Raising a lower bound a few Pauli strings at a time: the π electrons of formaldoxime with its C–H5 bond stretched to 1.25 Å

Formaldoxime (CH₃NO, SMILES C=NO), with its C–H5 bond stretched from 1.08 to 1.25 Å. Bond lengths in Å: C–N 1.26. We keep 4 electrons in 3 delocalized RHF/cc-pVDZ orbitals, named by their main parts, and freeze the other 20. Filled in the mean field: 1 = p(C) + p(N) + p(O), 2 = p(C) + p(N) − p(O). Empty: 3 = p(C) − p(N).

Let a_p and b_p remove an up and a down electron from orbital p, and E_pq = a_p†a_q + b_p†b_q. Then H = Σ h_pq E_pq + ½ Σ (pq|rs) (E_pq E_rs − δ_qr E_ps) is defined by these rounded integrals, with h_pq = h_qp and (pq|rs) = (qp|rs) = (rs|pq). Any others are set to zero. That can drop small repulsion integrals, apart from their mean field, which we add to h. With that and the rounding, this H is only a model of the active space. Energies are in millihartree.
h11 = −1855, h22 = −1557, h33 = −1202, h12 = 110, h13 = 57, h23 = 154
(11|11) = 541, (11|22) = 435, (11|33) = 371, (22|22) = 433, (22|33) = 437, (33|33) = 532
(12|12) = 151, (13|13) = 59, (23|23) = 116
(11|12) = −110, (11|13) = −6, (11|23) = −88, (22|13) = −10, (22|23) = −25, (33|12) = 98, (33|13) = −44, (33|23) = −3
(12|13) = −46, (12|23) = 30, (13|23) = 59

Number the spin orbitals so that c_p = a_p and c_(p+3) = b_p. The Jordan–Wigner transformation gives each a qubit, with c_j = Z_1⋯Z_(j−1)(X_j + iY_j)/2, so that its occupation is (1 − Z_j)/2. Then H is the average of this sum and its image under the exchange of up and down, j ↔ j + 3:
−3157.5 + 883.5 Z1 + 602 Z2 + 215.5 Z3 + 123.5 Y1Y2 + 123.5 X1X2 + 75 Y2Y3 + 75 X2X3 + 142 Z1Z2 + 156 Z1Z3 + 135.25 Z1Z4 + 217.5 Z1Z5 + 185.5 Z1Z6 + 20 Y1Y3 + 20 X1X3 + 160.5 Z2Z3 + 108.25 Z2Z5 + 218.5 Z2Z6 + 133 Z3Z6 + 7 Y1Z2Y3 + 7 X1Z2X3 + 21 Z1Y2Y3 + 21 Z1X2X3 + 55 Y1Y2Z4 + 55 X1X2Z4 + 44 Z1Y5Y6 + 44 Z1X5X6 − 19.5 Y1Y2Z3 − 49 Y1Y2Z6 − 19.5 X1X2Z3 − 49 X1X2Z6 + 12.5 Y2Y3Z5 + 12.5 X2X3Z5 + 1.5 Y2Y3Z6 + 1.5 X2X3Z6 + 3 Y1Z2Y3Z4 + 3 X1Z2X3Z4 + 37.75 Y1Y2Y4Y5 + 75.5 Y1Y2X4X5 + 15 Y1Y2Y5Y6 + 15 Y1Y2X5X6 + 5 Y1Z2Y3Z5 + 22 Y1Z2Y3Z6 + 37.75 X1X2X4X5 + 15 X1X2Y5Y6 + 15 X1X2X5X6 + 5 X1Z2X3Z5 + 22 X1Z2X3Z6 + 29 Y2Y3Y5Y6 + 58 Y2Y3X5X6 + 29 X2X3X5X6 − 23 Y1Z2Y3Y4Y5 − 23 X1Z2X3Y4Y5 − 23 Y1Z2Y3X4X5 + 29.5 Y1Z2Y3Y5Y6 + 29.5 Y1Z2Y3X5X6 − 23 X1Z2X3X4X5 + 29.5 X1Z2X3Y5Y6 + 29.5 X1Z2X3X5X6 + 14.75 Y1Z2Y3Y4Z5Y6 + 29.5 Y1Z2Y3X4Z5X6 + 14.75 X1Z2X3X4Z5X6

E₀ is the lowest energy of this finite-basis H for N↑ = 2 up and N↓ = 2 down electrons. ⟨H⟩ is linear in the moments, the expectation values of Pauli strings. As H is real, we can take the state to be real. Then strings with an odd number of Y's have moment zero, and so do those that change N↑ by an odd number. We also average the state over the exchange, so that images have the same moment. Minimizing ⟨H⟩ over all values of the moments that meet a chosen set of necessary conditions is a semidefinite program, and gives a lower bound (the moment or sum-of-squares hierarchy, or bootstrap).

The conditions that we impose are:
- Box bounds: every moment is within ±1.
- The square O†O has ⟨O†O⟩ ≥ 0 for every real combination O of the operators in a chosen basis, so that their moment matrix ⟨A†B⟩ is positive semidefinite. The basis can hold 1 and any string that is quadratic in the fermions: a single Z, or X or Y on each of two qubits with Z's between them, times i if it has one Y. The matrix has two blocks: mixed, for those that change N↑ by one, and same-spin, for the others. A moment enters the program when it first appears in H or in a condition, so a larger basis can bring new unknowns. So we test a candidate on the known part of its matrix, leaving out the operators whose products with it are new moments.
- Sum rules: ⟨(2N↑ − 4)P⟩ = ⟨(2N↓ − 4)P⟩ = 0 for every operator P that the basis can hold, where 2N↑ = 3 − Z1 − Z2 − Z3 and 2N↓ = 3 − Z4 − Z5 − Z6.

This H is small enough to diagonalize, so we do that first. To make a trial state, we take the main kets of the exact lowest state, and optimize and round their amplitudes. This trial state, which we don't normalize, gives an upper bound. Its kets give the qubits in order, with Z = 1 on 0 and Z = −1 on 1.
ψ = 100|110110⟩ − 17|101101⟩ + 8|011101⟩ + 8|101011⟩ − 5|011011⟩
Its energy is U ≈ −4444.117, and its correlation energy, counted from its first ket, is 32. By the gap we mean U minus the lower bound, and by a gain or loss a rise or fall of the lower bound. We also use E₀ to judge our progress and decide when to stop.

We start with these operators in the basis:
Block same-spin: all but iY4X5, Y4Y5, iY4Z5X6, Y4Z5Y6, X4X5, iX4Y5, X4Z5X6, iX4Z5Y6, iY5X6, Y5Y6, X5X6 and iX5Y6
The bound is then −5008.

At each step we look for single operators or small groups that would rule out the current minimizer, and shortlist them, mainly by cheap estimates that use ψ. We try each candidate by solving again, and keep the one that raises the bound most per operator. Those that we show or work through are picked afterwards: the winner, and a sample that favours large gains and violations. Choices are made before rounding, and ties or very near ties are broken arbitrarily. Gains, losses and computed bounds follow from the rounded gaps, so a very small gain or loss shows as zero. Moments, matrix entries, weights and other diagnostics are each rounded from unrounded values, so they can disagree in the last digits, or show as zero when small. Numbers are computed in floating point unless they are called proved. Proved bounds are rounded outwards, and the windows between them come from the printed numbers, as do percentages. By the minimizer we mean the optimal moments, taken near their analytic centre if they aren't unique.

The dual solution is a certificate: it writes ⟨H⟩ as the bound plus nonnegative terms, such as weighted squares. A term's slack is its value in ψ, so the slacks add up to the gap and show where the bound, or ψ, falls short. In a tight certificate, an operator's square can therefore have a large weight only if the operator nearly annihilates ψ. A certificate's split into squares isn't unique, so squares that we quote in different places can come from different splits.

Step 1. The gap is 564. We try 22 candidates, and show 12.
Terms with most slack, taking at most one from each block: 76(1 + ⟨Y1Y2X4X5⟩) has 78; 58(1 + ⟨Y2Y3X5X6⟩) has 39.
(a) The minimizer has ⟨Y1Y2X5X6⟩ = −1 (0.00 in ψ; coefficient 15 in ⟨H⟩, counting every term with this moment), ⟨X1X2X5X6⟩ = −1 (0.00 in ψ; coefficient 15 in ⟨H⟩) and ⟨Z1Z2⟩ = 1.00. For O = Y1Y2 + X1X2 + X5X6,
⟨O†O⟩ = 3 − 2⟨Z1Z2⟩ + 2⟨Y1Y2X5X6⟩ + 2⟨X1X2X5X6⟩ = 3.00 − 2.00 − 2.00 − 2.00 = −3.00, against 1.2 in ψ.
Adding X5X6 would constrain ⟨Y2Y3X5X6⟩, ⟨Y1Z2Y3X5X6⟩, ⟨X1Z2X3X5X6⟩, ⟨X2X3X5X6⟩ and 2 more, whose box-bound terms have slack 39 + 25 + 25 + 20 + 30 = 139. It gains 158.
(b) The minimizer has ⟨Y1Y2Y4Y5⟩ = −1 (0.03 in ψ; coefficient 37.75 in ⟨H⟩) and ⟨Y1Y2X4X5⟩ = −1 (0.03 in ψ; coefficient 75.5 in ⟨H⟩). For O = Y1Y2 + X1X2 + Y4Y5,
⟨O†O⟩ = 3 − 2⟨Z1Z2⟩ + 2⟨Y1Y2Y4Y5⟩ + 2⟨Y1Y2X4X5⟩ = 3.00 − 2.00 − 2.00 − 2.00 = −3.00, against 1.3 in ψ.
Adding Y4Y5 would constrain ⟨Y1Y2X4X5⟩, ⟨Y1Y2Y4Y5⟩, ⟨Y1Z2Y3Y4Y5⟩, ⟨X1Z2X3Y4Y5⟩ and 2 more, whose box-bound terms have slack 78 + 39 + 23 + 23 + 30 = 193. It gains 180.
Gains from other candidates: Y4Y5 and X4X5 → 303; Y4Z5Y6 → 139; X4X5 → 180; X4Z5X6 → 139; Y5Y6 → 158; iY1Z2Z3X4, Y1Z2Z3Y4 and iX3Z4Y5 → 22; Y1Z2Z3Y4, iX1Z2Z3Y4 and X2Z3Z4X5 → 65; iY1Z2Z3Z4X5, X2Z3X4 and iX2Z3Y4 → 65; Y1Z2Z3Z4Y5, iX1Z2Z3Z4Y5 and iY2Z3X4 → 65; X1Z2Z3X4, iX1Z2Z3Y4 and Y2Z3Z4Y5 → 65.
We keep Y4Y5. The new certificate has Y4Y5 in the square of X1X2 + 0.5 Y1Y2 − 0.41 Z6 + 0.25 Y4Y5 + …, with weight 152, and its cross terms with Y4Y5 supply all of the coefficient 75.5 of ⟨Y1Y2X4X5⟩ in ⟨H⟩.

Step 2. The gap is 384. We try 22 candidates, and show 8.
Terms with most slack: 58(1 + ⟨Y2Y3X5X6⟩) has 39; 38(1 + ⟨X1X2X4X5⟩) has 39.
(a) The minimizer has ⟨X1X2X5X6⟩ = −1 (0.00 in ψ; coefficient 15 in ⟨H⟩), ⟨X1Z2X3X5X6⟩ = −1 (−0.15 in ψ; coefficient 29.5 in ⟨H⟩), ⟨Y2Y3X5X6⟩ = −1 (−0.33 in ψ; coefficient 58 in ⟨H⟩) and ⟨X1X2Z3⟩ = −0.01. For O = X5X6 + 0.6 X1X2 + 0.6 X1Z2X3 + 0.6 Y2Y3,
⟨O†O⟩ = 2.08 + 1.2⟨X1X2X5X6⟩ + 1.2⟨X1Z2X3X5X6⟩ + 1.2⟨Y2Y3X5X6⟩ + 0.72⟨X1X2Z3⟩ = 2.08 − 1.20 − 1.20 − 1.20 − 0.01 = −1.53, against 1.5 in ψ.
Adding X5X6 would constrain ⟨Y2Y3X5X6⟩, ⟨Y1Z2Y3X5X6⟩, ⟨X1Z2X3X5X6⟩, ⟨X2X3X5X6⟩ and ⟨X1X2X5X6⟩, whose box-bound terms have slack 39 + 25 + 25 + 20 + 15 = 124. It gains 139.
(b) The minimizer has ⟨X1X2X4X5⟩ = −1 (0.03 in ψ; coefficient 37.75 in ⟨H⟩) and ⟨Z1⟩ = −0.98. For O = iX1Z2Z3Y4 + 0.7 Y1Z2Z3Y4 + 0.7 iY2Z3Z4X5,
⟨O†O⟩ = 1.98 + 1.4⟨Z1⟩ + 1.4⟨X1X2X4X5⟩ = 1.98 − 1.37 − 1.40 = −0.79, against 0.64 in ψ.
Adding Y1Z2Z3Y4, iX1Z2Z3Y4 and iY2Z3Z4X5 would constrain ⟨X1X2X4X5⟩, whose box-bound term has slack 39. They gain 28.
Gains from other candidates: iY4X5 → 5; Y4Z5Y6 → 113; Y4Z5Y6, X4Z5X6 and Y5Y6 → 290; Y4Z5Y6, Y5Y6 and X5X6 → 291; X4Z5X6 → 113; X1Z2Z3X4, iX1Z2Z3Y4 and iY2Z3Z4X5 → 28.
We keep X5X6.

In tables, O combines the new operators, and perhaps some already in the basis, so that its square has a negative average at the minimizer.

Step 3. The gap is 245.3. We try 22 candidates, and show 10.
Terms with most slack: 38(1 + ⟨X1X2X4X5⟩) has 39; 30(1 + ⟨Y1Z2Y3X4Z5X6⟩) has 27.
The off-diagonal moments that lower the minimizer's energy most, relative to ψ, are ⟨X1X2X4X5⟩ = −1 (0.03 in ψ; coefficient 37.75 in ⟨H⟩), ⟨Y1Z2Y3X4Z5X6⟩ = −1 (−0.10 in ψ; coefficient 29.5 in ⟨H⟩), ⟨Y1Z2Y3Y5Y6⟩ = −1 (−0.15 in ψ; coefficient 29.5 in ⟨H⟩) and ⟨X1Z2X3Y5Y6⟩ = −1 (−0.15 in ψ; coefficient 29.5 in ⟨H⟩).
The minimizer has ⟨Y1Z2Y3X4X5⟩ = 1 (0.00 in ψ; coefficient −23 in ⟨H⟩) and ⟨Z1⟩ = −0.97. For O = Y1Z2Z3Y4 + 0.7 iX1Z2Z3Y4 + 0.7 X3Z4X5,
⟨O†O⟩ = 1.98 + 1.4⟨Z1⟩ − 1.4⟨Y1Z2Y3X4X5⟩ = 1.98 − 1.36 − 1.40 = −0.78, against 0.60 in ψ.
Adding Y1Z2Z3Y4, iX1Z2Z3Y4 and X3Z4X5 would constrain ⟨Y1Z2Y3X4X5⟩, whose box-bound term has slack 23. They gain 16.6.
Other candidates:
add | O | ⟨O†O⟩ | in ψ | gain
iY4X5 | Y4Y5 + 0.9 Y1Y2 + 0.9 X1X2 + 0.8 iY4X5 | −0.39 | 0.39 | 7.4
Y4Z5Y6 | Y4Z5Y6 + 0.6 Y1Z2Y3 − 0.6 X1X2 + 0.6 Y2Y3 | −1.5 | 1.8 | 92.5
X4X5 | X4X5 − 0.6 Y1Z2Y3 + 0.6 X1X2 + 0.6 Y4Y5 | −1.6 | 1.0 | 113.5
X4Z5X6 | X4Z5X6 + 0.6 Y1Z2Y3 − 0.6 X1X2 + 0.6 Y2Y3 | −1.5 | 1.8 | 92.5
Y5Y6 | Y5Y6 + 0.6 Y1Z2Y3 + 0.6 X1X2 + 0.6 Y2Y3 | −1.5 | 1.5 | 82.1
iY1Z2Z3Z4X5, X1Z2Z3Z4X5, Y2Z3Y4 | X1Z2Z3Z4X5 − 0.7 iY1Z2Z3Z4X5 − 0.7 Y2Z3Y4 | −0.77 | 0.64 | 26.7
X1Z2Z3X4, iX1Z2Z3Y4, iY2Z3Z4X5 | iX1Z2Z3Y4 − 0.7 X1Z2Z3X4 + 0.7 iY2Z3Z4X5 | −0.77 | 0.64 | 26.7
iX1Z2Z3Y4, iY2Z3Z4X5, Y2Z3Z4Y5 | iY2Z3Z4X5 + 0.7 iX1Z2Z3Y4 + 0.7 Y2Z3Z4Y5 | −0.74 | 0.71 | 23.5
X1Z2Z3Z4X5, iY2Z3X4, Y2Z3Y4 | Y2Z3Y4 − 0.7 X1Z2Z3Z4X5 + 0.7 iY2Z3X4 | −0.77 | 0.64 | 26.7
We keep X4X5. To see why X4X5 and Y4Y5 go together, note that X4X5|110110⟩ = −Y4Y5|110110⟩. So this ket of ψ is annihilated by X4X5 + Y4Y5. Its square averages to 0.17 in ψ, against 1.0 for X4X5 alone. The new certificate has X4X5 in the square of Z6 + 0.9 Z3 − 0.82 X1X2 − 0.63 Y4Y5 − 0.63 X4X5 − 0.93 + …, with weight 37, and its cross terms with X4X5 supply all of the coefficient 37.75 of ⟨X1X2X4X5⟩ in ⟨H⟩.

Step 4. The gap is 131.8. We try 22 candidates, and show 11.
Terms with most slack: 30(1 + ⟨Y1Z2Y3X4Z5X6⟩) has 27; 30(1 + ⟨Y1Z2Y3Y5Y6⟩) has 25.
(a) The minimizer has ⟨X1Z2X3Y5Y6⟩ = −1 (−0.15 in ψ; coefficient 29.5 in ⟨H⟩) and ⟨Z1⟩ = −0.99. For O = X1Z2Z3Z4X5 − 0.7 iY1Z2Z3Z4X5 − 0.7 Y3Z4Z5Y6,
⟨O†O⟩ = 1.98 + 1.4⟨Z1⟩ + 1.4⟨X1Z2X3Y5Y6⟩ = 1.98 − 1.39 − 1.40 = −0.81, against 0.39 in ψ.
Adding iY1Z2Z3Z4X5, X1Z2Z3Z4X5 and Y3Z4Z5Y6 would constrain ⟨X1Z2X3Y5Y6⟩, whose box-bound term has slack 25. They gain 24.7.
(b) The minimizer has ⟨Y1Z2Y3X4Z5X6⟩ = −1 (−0.10 in ψ; coefficient 29.5 in ⟨H⟩) and ⟨X1X2⟩ = −0.02. For O = Y1Z2Y3 + X4Z5X6 + 0.6 iX1Z2Y3 + 0.6 Y2Y3,
⟨O†O⟩ = 2.72 + 2⟨Y1Z2Y3X4Z5X6⟩ + 1.2⟨Z1⟩ + 1.2⟨X1Z2X3Y5Y6⟩ − 0.72⟨X1X2⟩ = 2.72 − 2.00 − 1.19 − 1.20 + 0.01 = −1.66, against 1.2 in ψ.
Adding X4Z5X6 would constrain ⟨Y1Z2Y3X4Z5X6⟩, ⟨X1Z2X3Y5Y6⟩ and ⟨X1Z2X3X4Z5X6⟩, whose box-bound terms have slack 27 + 25 + 13 = 65. It gains 69.6.
Gains from other candidates: Y4Z5Y6 → 69.3; Y4Z5Y6, X4Z5X6 and Y5Y6 → 127.7; Y5Y6 → 68.3; iY1Z2Z3X4, X1Z2Z3X4 and Y3Z4Z5Y6 → 24.7; iY1Z2Z3Z4X5, X1Z2Z3Z4X5 and iX3Z4Z5Y6 → 24.7; Y1Z2Z3Z4Z5Y6, iX1Z2Z3Z4Z5Y6 and iY3X4 → 24.7; Y1Z2Z3Z4Z5Y6, iX1Z2Z3Z4Z5Y6 and iY3Z4X5 → 24.7; Y1Z2Z3Z4Z5Y6, iX1Z2Z3Z4Z5Y6 and X3Z4X5 → 24.7; iX1Z2Z3Z4Z5Y6, iY3X4 and Y3Y4 → 24.7.
We keep X4Z5X6.

Step 5. The gap is 62.2. We try 24 candidates, and show 10.
(a) The minimizer has ⟨Y1Z2Y3Y5Y6⟩ = −1 (−0.15 in ψ; coefficient 29.5 in ⟨H⟩), ⟨Y2Y3Y5Y6⟩ = −1 (−0.33 in ψ; coefficient 29 in ⟨H⟩), ⟨Z1⟩ = −0.99 and ⟨X1X2⟩ = −0.02. For O = Y1Z2Y3 + Y5Y6 + 0.6 iX1Z2Y3 + 0.6 Y2Y3,
⟨O†O⟩ = 2.72 + 2⟨Y1Z2Y3Y5Y6⟩ + 1.2⟨Z1⟩ + 1.2⟨Y2Y3Y5Y6⟩ − 0.72⟨X1X2⟩ = 2.72 − 2.00 − 1.19 − 1.20 + 0.01 = −1.66, against 0.87 in ψ.
Adding Y5Y6 would constrain ⟨Y1Z2Y3Y5Y6⟩ and ⟨Y2Y3Y5Y6⟩, whose box-bound terms have slack 25 + 20 = 45. It gains 45.6.
(b) For O = X3X4 − 0.7 Y2Z3Z4Z5Y6 − 0.7 iX3Y4,
⟨O†O⟩ = 1.98 + 1.4⟨Y1Z2Y3Y5Y6⟩ + 1.4⟨Z1⟩ = 1.98 − 1.40 − 1.39 = −0.81, against 0.39 in ψ.
Adding Y2Z3Z4Z5Y6, X3X4 and iX3Y4 would constrain ⟨Y1Z2Y3Y5Y6⟩, whose box-bound term has slack 25. They gain 23.4.
Gains from other candidates: Y4Z5Y6 → 39.1; iY1Z2Z3Z4X5, Y1Z2Z3Z4Y5 and iX3Z4Z5Y6 → 18.6; iY1Z2Z3Z4X5, X1Z2Z3Z4X5 and iX3Z4Z5Y6 → 23.4; Y1Z2Z3Z4Z5Y6, Y2Z3Z4Z5Y6 and X3Z4X5 → 17.1; iY2Z3X4, Y2Z3Y4 and iX3Z4Z5Y6 → 23.4; iY2Z3X4, iY2Z3Z4X5 and iX3Z4Z5Y6 → 17.1; iY2Z3Z4X5, Y2Z3Z4Y5 and iX3Z4Z5Y6 → 18.3; Y2Z3Z4Z5Y6, X3X4 and X3Z4X5 → 17.1.
We keep Y5Y6.

Step 6. The gap is 16.62. We try 22 candidates, and show 7.
Terms with most slack: 15(1 + ⟨Y1Z2Y3Y4Z5Y6⟩) has 13.3.
(a) The minimizer has ⟨Y1Z2Y3Y4Z5Y6⟩ = −1 (−0.10 in ψ; coefficient 14.75 in ⟨H⟩) and ⟨Z1⟩ = −0.98. For O = Y1Z2Y3 + 0.7 iX1Z2Y3 + 0.7 Y4Z5Y6,
⟨O†O⟩ = 1.98 + 1.4⟨Z1⟩ + 1.4⟨Y1Z2Y3Y4Z5Y6⟩ = 1.98 − 1.37 − 1.40 = −0.79, against 0.47 in ψ.
Adding Y4Z5Y6 would constrain ⟨Y1Z2Y3Y4Z5Y6⟩, whose box-bound term has slack 13.3. It gains 12.49.
(b) For O = Y1Z2Z3Z4Z5Y6 + 0.7 iX1Z2Z3Z4Z5Y6 − 0.7 X3X4,
⟨O†O⟩ = 1.98 + 1.4⟨Z1⟩ + 1.4⟨Y1Z2Y3Y4Z5Y6⟩ = 1.98 − 1.37 − 1.40 = −0.79, against 0.47 in ψ.
Adding Y1Z2Z3Z4Z5Y6, iX1Z2Z3Z4Z5Y6 and X3X4 would constrain ⟨Y1Z2Y3Y4Z5Y6⟩, whose box-bound term has slack 13.3. They gain 11.81.
Gains from other candidates: iY1Z2Z3X4, X1Z2Z3X4 and iX3Z4Z5Y6 → 11.81; iY1Z2Z3X4, Y3Z4Z5Y6 and iX3Z4Z5Y6 → 7.96; iY1Z2Z3X4, X3Z4Z5X6 and iX3Z4Z5Y6 → 7.96; iY1Z2Z3Z4Z5X6, Y1Z2Z3Z4Z5Y6 and X3X4 → 7.96; Y1Z2Z3Z4Z5Y6, X3X4 and iX3Y4 → 11.81.
We keep Y4Z5Y6.

Step 7. The gap is 4.13.
We find no single operator or small group that rules out the minimizer.
A larger group can help where its members can't. So when progress is slow, we may also add many of a block's operators at once, and repeatedly drop those that the certificate needs least. Of the groups along the way that are small enough for one step (never over 14) and keep over 15% of the gain that the pruning starts with, we take the one that gains most per operator. Blocks that lack fewer than four operators are left out. A dash means that the operators added gain too little to be worth pruning, or that pruning left no such group.
block | missing operators | gain from all | group left by pruning | its gain | per operator
same-spin | 6 | 0.00 | – | – | –
mixed | 36 | 4.09 | iY1Z2Z3X4, Y1Z2Z3Y4, X1Z2Z3X4, iY2Z3X4, iY2Z3Z4X5, Y2Z3Z4Y5, X2Z3X4, X2Z3Z4X5, iX3Z4Z5Y6 | 2.66 | 0.30
We keep iY1Z2Z3X4, Y1Z2Z3Y4, X1Z2Z3X4, iY2Z3X4, iY2Z3Z4X5, Y2Z3Z4Y5, X2Z3X4, X2Z3Z4X5 and iX3Z4Z5Y6.

With 15 operators added, the bound is −4445.589 and the gap is 1.472. We stop here to keep the program small.

Gains from completing one block: same-spin → 0.487; mixed → 1.436.
Putting every allowed operator into the basis would leave a gap of 0.036.

To see which of the first 6 choices still matter, we take each out of the final basis in turn:
operators | gain when added | loss if removed now
Y4Y5 | 180 | 55.6
X5X6 | 139 | 19.85
X4X5 | 113.5 | 55.6
X4Z5X6 | 69.6 | 12.93
Y5Y6 | 45.6 | 0.103
Y4Z5Y6 | 12.49 | 0.123

A cheaper search takes the candidate with the highest score per operator at each step, without trying the others. Let −v be the lowest eigenvalue that the candidate's block would have at the minimizer, and s the average in ψ of that eigenvector's square. From the same start, each score picks up to 15 operators, and stops sooner if it finds no candidate that fits. These are its picks, and the gap after each:
By the violation v: Y5Y6 → 406; X5X6 → 312; Y4Z5Y6 → 220.5; X4Z5X6 → 166.5; Y4Y5 → 58.2; X4X5 → 4.13.
By the relative violation v/(v + s): Y5Y6 → 406; iX5Y6 → 404; X5X6 → 306; Y4Z5Y6 → 217.7; X4Z5X6 → 163.1; iY4Z5X6 → 159.7; Y4Y5 → 57.3; X4X5 → 4.13.
By their product v²/(v + s): Y5Y6 → 406; X5X6 → 312; Y4Y5 and X4X5 → 63.5; Y4Z5Y6 → 16.62; X4Z5X6 → 4.13.
The search above, which also added many operators at once and pruned them, left 1.472 after 15 operators.

The sum-of-squares certificate for the conditions that we chose, rounded to rational numbers and verified in exact arithmetic, proves E₀ ≥ −4445.590. These are some of its main squares:
weight | operator | slack
110 | Y1Z2Y3 + 0.98 iX1Z2Y3 + 0.56 Y2Y3 + 0.52 iX2Y3 + … | 0.48
71 | Y2Y3 + 0.97 iX2Y3 + 0.82 X1X2 − 0.69 Z6 + … | 0.31
46 | iY1Z2Z3X4 − 0.55 X1Z2Z3X4 + 0.44 Y1Z2Z3Y4 + 0.19 X2Z3X4 + … | 0.39
34 | iY2Z3Z4X5 − 0.63 X2Z3Z4X5 + 0.38 iX3Z4Z5Y6 + 0.31 Y2Z3Z4Y5 + … | 0.21
21 | Z5 − 0.92 X1X2 + 0.91 Z6 + 0.87 iY1X2 + … | 0.07
Note that Y1Z2Y3|110110⟩ = −iX1Z2Y3|110110⟩. So this ket of ψ is annihilated by Y1Z2Y3 + iX1Z2Y3. Its square averages to 0.034 in ψ, against 1.0 for Y1Z2Y3 alone.
Note that Y2Y3|110110⟩ = −iX2Y3|110110⟩. So this ket of ψ is annihilated by Y2Y3 + iX2Y3. Its square averages to 0.14 in ψ, against 1.0 for Y2Y3 alone.
Note that iY1Z2Z3X4|110110⟩ = X1Z2Z3X4|110110⟩. So this ket of ψ is annihilated by iY1Z2Z3X4 − X1Z2Z3X4. Its square averages to 0.034 in ψ, against 1.0 for iY1Z2Z3X4 alone.

With the trial state, we have proved −4445.590 ≤ E₀ ≤ −4444.117, a window of 1.473, or 4.6% of ψ's correlation energy. Our earlier diagonalization gave E₀ ≈ −4444.154, so the lower bound is off by 1.436 and the upper by 0.037.